The hyperfine ground state of an organic radical with 14 nuclei

A spin 1/2, S₁, has H = Σ A S₁·I (model values, MHz) with 1 × ¹⁴N (I = 1, A = 50), 9 × ¹H (I = 1/2, A = 15), 2 × ²H (I = 1, A = 3) and 2 × ¹H (I = 1/2, A = 1). Bound the lowest energy E₀.

Bounds are rounded outwards (lower ones down, upper ones up), term by term in the sums for δ. Errors come from the printed bounds.

E₀ is at least the sum of the minima of H's parts, and for spins a ≤ b a dot product lies between −a(b+1) and ab. Nucleus by nucleus, E₀ ≥ −50×(1/2)×(1 + 1) − 9×15×(1/2)×(1/2 + 1) − 2×3×(1/2)×(1 + 1) − 2×1×(1/2)×(1/2 + 1) = −158.75.

Call the groups' total spins S₂ to S₅. A star of bonds has no sign problem, so by Perron–Frobenius the ground state has each at its largest size, K = 1 for S₂, 9×1/2 = 9/2 for S₃, 2×1 = 2 for S₄ and 2×1/2 = 1 for S₅. Lieb–Mattis gives its total spin, S = |1 + 9/2 + 2 + 1 − 1/2| = 8. The collinear state gives E₀ ≤ −(1/2)×(50×1 + 15×9/2 + 3×2 + 1×1) = −62.25, and group by group E₀ ≥ −50×(1/2)×(1 + 1) − 15×(1/2)×(9/2 + 1) − 3×(1/2)×(2 + 1) − 1×(1/2)×(1 + 1) = −96.75.

Slice the couplings into nested layers, each with one coupling to a sum of spins S(…):
  35 S₁·S₂ ≥ −35×(1/2)×(1 + 1) = −35
  12 S₁·S(2,3) ≥ −12×(1/2)×(11/2 + 1) = −39
  2 S₁·S(2,3,4) ≥ −2×(1/2)×(15/2 + 1) = −8.5
  S₁·S(2,3,4,5) ≥ −1×(1/2)×(17/2 + 1) = −4.75
So E₀ ≥ −87.25.

For spin 1/2 and A > 0 the ground state has every group up and the central spin down, mixed with single flip-flops. Its energy is −ΣAK/2 − δ, where the secular equation reads δ = Σ A²K/(2ΣAK + 2δ − A). Here 2ΣAK = 249 and A²K = 50²×1 = 2500, 15²×9/2 = 1012.5, 3²×2 = 18, 1²×1 = 1. The right side falls with δ, so upper and lower bounds alternate, starting from half the largest A:
  δ ≤ 25 gives δ ≥ 2500/249 + 1012.5/284 + 18/296 + 1/298 ≥ 10.04 + 3.56 + 0.06 + 0.003 = 13.663
  δ ≥ 13.663 gives δ ≤ 2500/226.326 + 1012.5/261.326 + 18/273.326 + 1/275.326 ≤ 11.05 + 3.88 + 0.07 + 0.004 = 15.004
  δ ≤ 15.004 gives δ ≥ 2500/229.008 + 1012.5/264.008 + 18/276.008 + 1/278.008 ≥ 10.916 + 3.835 + 0.065 + 0.003 = 14.819
  δ ≥ 14.819 gives δ ≤ 2500/228.638 + 1012.5/263.638 + 18/275.638 + 1/277.638 ≤ 10.935 + 3.841 + 0.066 + 0.004 = 14.846
So E₀ ≥ −(249/4 + 14.846) = −77.096, and E₀ ≤ −77.069.

From above, couple spins of sizes a and b to c (a ⊗ b → c), step by step. In a coupled state Sᵢ acts as gᵢS(X) (projection theorem), with g = 1 at first. Joining X to Y adds the energy G times the product S(X)·S(Y), where G = Σ A gᵢgⱼ over the bonds between them:
  Align S(2,3) to 11/2: g = 2/11 for spin 1 and 9/11 for spin 9/2.
  Align S(4,5) to 3: g = 1/3 for spin 1 and 2/3 for spin 2.
  S₁ with S(2,3), 1/2 ⊗ 11/2 → 5: product (30 − 0.75 − 35.75)/2 = −3.25, G = 50×(2/11) + 15×(9/11) = 235/11, energy −3055/44; g scales by (0.75 − 3.25)/30 = −1/12 and 13/12.
  S(1,2,3) with S(4,5), 5 ⊗ 3 → 8: product (72 − 30 − 12)/2 = 15, G = 3×(−1/12)×(2/3) + 1×(−1/12)×(1/3) = −7/36, energy −35/12.
So E₀ ≤ −3055/44 − 35/12 = −4775/66, with S = 8.

Diagonalizing 5 states certifies −77.0910 ≤ E₀ ≤ −77.0909 MHz. Measured from the upper end, and relative to the 14.8409 that it gains below the collinear state, the errors are 550% for nuclei, 132% for groups, 68% for layers, 0.034% for δ's lower bound on E₀ and 32% for the coupled state. At total Sᶻ = 8, ⟨Sᶻ⟩ ≈ −0.389 for S₁, 0.915 for S₂, 4.474 for S₃, 2.000 for S₄ and 1.000 for S₅.